3 to 29 fermions held together by a power-law potential

N identical fermions move in the three-dimensional continuum at zero total momentum, with H = Σpᵢ²/2m + Σv(rᵢⱼ) over all pairs and v(r) = r³. Units are ħ = m = 1. They have two spin states. Bound the bottom E of the spectrum when these hold 2 + 1, 4 + 4, 9 + 8 or 15 + 14 particles.

Bounds are rounded outwards (lower ones down, upper ones up), with each boson energy in the summary rounded up. Gaps come from the printed numbers.

Pairs. At zero total momentum H is the sum over pairs of ap² + v with a = 2/N (Hall–Post), so an even pair is above that operator's lowest even level, and an odd pair above its lowest odd one. Even pairs outnumber odd ones by at most Σ(column − row) over the Young diagram whose columns are the spin populations.
Stars. H is also half the sum, over each choice of a central particle, of the others moving independently around it in ap² + v with a = 1/(N − 1) (Lévy-Leblond). They must fill its levels by Pauli's rule. Let Fₙ be the sum of the lowest n states; labels such as 1p count the levels within a partial wave. A spin state with n particles then contributes [(N − n)Fₙ + nFₙ₋₁]/2.
Upper bounds come from determinants of oscillator orbitals, the lowest being exp(−r²/2s), filled in the order x, y, z, xx, xy, xz, yy, …. With Q quanta, their internal kinetic energy is (Q + (3/2)(N − 1))/2s, and their potential energy is a sum of Talmi integrals Iₖ, the means of v in the densities r²ᵏ exp(−r²/2s). As v is convex in r², any tangent α + λr² lies below it, and that solvable problem bounds E from the same side (envelope theory).

N = 2 + 1. At a = 2/3 the even and odd levels are at least 2.705 and 4.854. The diagram gives 0, so on average at least 1.5 of the 3 pairs are odd, and E ≥ 1.5 × 2.705 + 1.5 × 4.854 ≥ 11.33. At a = 1/2 the lowest states are at or above 2.276 (1s) and 4.085 (1p ×3), so E ≥ 0.5 F₂ + 2 F₁ = 0.5 × 6.361 + 2 × 2.276 ≥ 7.73. The determinant has Q = 1 and ⟨H⟩ = 2/s + (3/2)I₀ + (3/2)I₁. At s = 0.293, I₀, I₁, … ≈ 1.012, 2.025, so ⟨H⟩ ≈ 6.83 + 4.56 and E ≤ 11.39. The tangent at r = 1.12 has α ≈ −0.7025 and λ ≈ 1.680, so E ≥ 3α + 4√(6λ) ≥ 10.59.

N = 4 + 4. At a = 1/4 the even and odd levels are at least 1.501 and 2.695. The diagram gives −8, so at least 18 of the 28 pairs are odd, and E ≥ 10 × 1.501 + 18 × 2.695 ≥ 63.52. At a = 1/7 the lowest states are at or above 1.073 (1s) and 1.926 (1p ×3), so E ≥ 4 F₄ + 4 F₃ = 4 × 6.851 + 4 × 4.925 ≥ 47.10. The determinant has Q = 6 and ⟨H⟩ = 8.25/s + (31/4)I₀ + (33/2)I₁ + (15/4)I₂. At s = 0.193, I₀, I₁, … ≈ 0.54121, 1.0824, 1.7319, so ⟨H⟩ ≈ 42.75 + 28.55 and E ≤ 71.30. The tangent at r = 0.985 has α ≈ −0.47784 and λ ≈ 1.4775, so E ≥ 28α + 16.5√(16λ) ≥ 66.84.

N = 9 + 8. At a = 2/17 the even and odd levels are at least 0.955 and 1.714. The diagram gives −56, so at least 96 of the 136 pairs are odd, and E ≥ 40 × 0.955 + 96 × 1.714 ≥ 202.7. At a = 1/16 the lowest states are at or above 0.653 (1s), 1.173 (1p ×3) and 1.733 (1d ×5), so E ≥ 4 F₉ + 9 F₈ + 4 F₇ = 4 × 12.837 + 9 × 11.104 + 4 × 9.371 ≥ 188.7. The determinant has Q = 24 and ⟨H⟩ = 24/s + (187/8)I₀ + (619/8)I₁ − (95/8)I₂ + (305/8)I₃ + 9I₄. At s = 0.136, I₀, I₁, … ≈ 0.3201, 0.6403, 1.024, 1.463, 1.951, so ⟨H⟩ ≈ 176.5 + 118.2 and E ≤ 294.7. The tangent at r = 0.932 has α ≈ −0.4048 and λ ≈ 1.398, so E ≥ 136α + 48√(34λ) ≥ 275.8.

N = 15 + 14. At a = 2/29 the even and odd levels are at least 0.693 and 1.244. The diagram gives −182, so at least 294 of the 406 pairs are odd, and E ≥ 112 × 0.693 + 294 × 1.244 ≥ 443.3. At a = 1/28 the lowest states are at or above 0.467 (1s), 0.838 (1p ×3), 1.239 (1d ×5), 1.289 (2s) and 1.662 (1f ×7), so E ≥ 7 F₁₅ + 15 F₁₄ + 7 F₁₃ = 7 × 18.775 + 15 × 17.113 + 7 × 15.451 ≥ 496.2. The determinant has Q = 57 and ⟨H⟩ ≈ 49.5/s + 9031 s^(3/2). At s = 0.106, ⟨H⟩ ≈ 467.0 + 311.7 and E ≤ 778.7. The tangent at r = 0.896 has α ≈ −0.3597 and λ ≈ 1.344, so E ≥ 406α + 99√(58λ) ≥ 728.0.

Summary. The first bound puts every pair in the even level. The gap is between the best lower bound and the upper one, relative to the trial state's kinetic energy.
N | no Pauli rule | parity | stars | envelope | upper bound | gap
2 + 1 | 8.11 | 11.33 | 7.73 | 10.59 | 11.39 | 0.88% (parity)
4 + 4 | 42.02 | 63.52 | 47.10 | 66.84 | 71.30 | 10% (envelope)
9 + 8 | 129.8 | 202.7 | 188.7 | 275.8 | 294.7 | 11% (envelope)
15 + 14 | 281.3 | 443.3 | 496.2 | 728.0 | 778.7 | 11% (envelope)
Subtracting the energy of a Gaussian state of as many bosons proves that antisymmetry costs at least 11.33 − 8.15 = 3.18 for N = 3, 66.84 − 42.20 = 24.64 for N = 8, 275.8 − 130.4 = 145.4 for N = 17 and 728.0 − 282.6 = 445.4 for N = 29.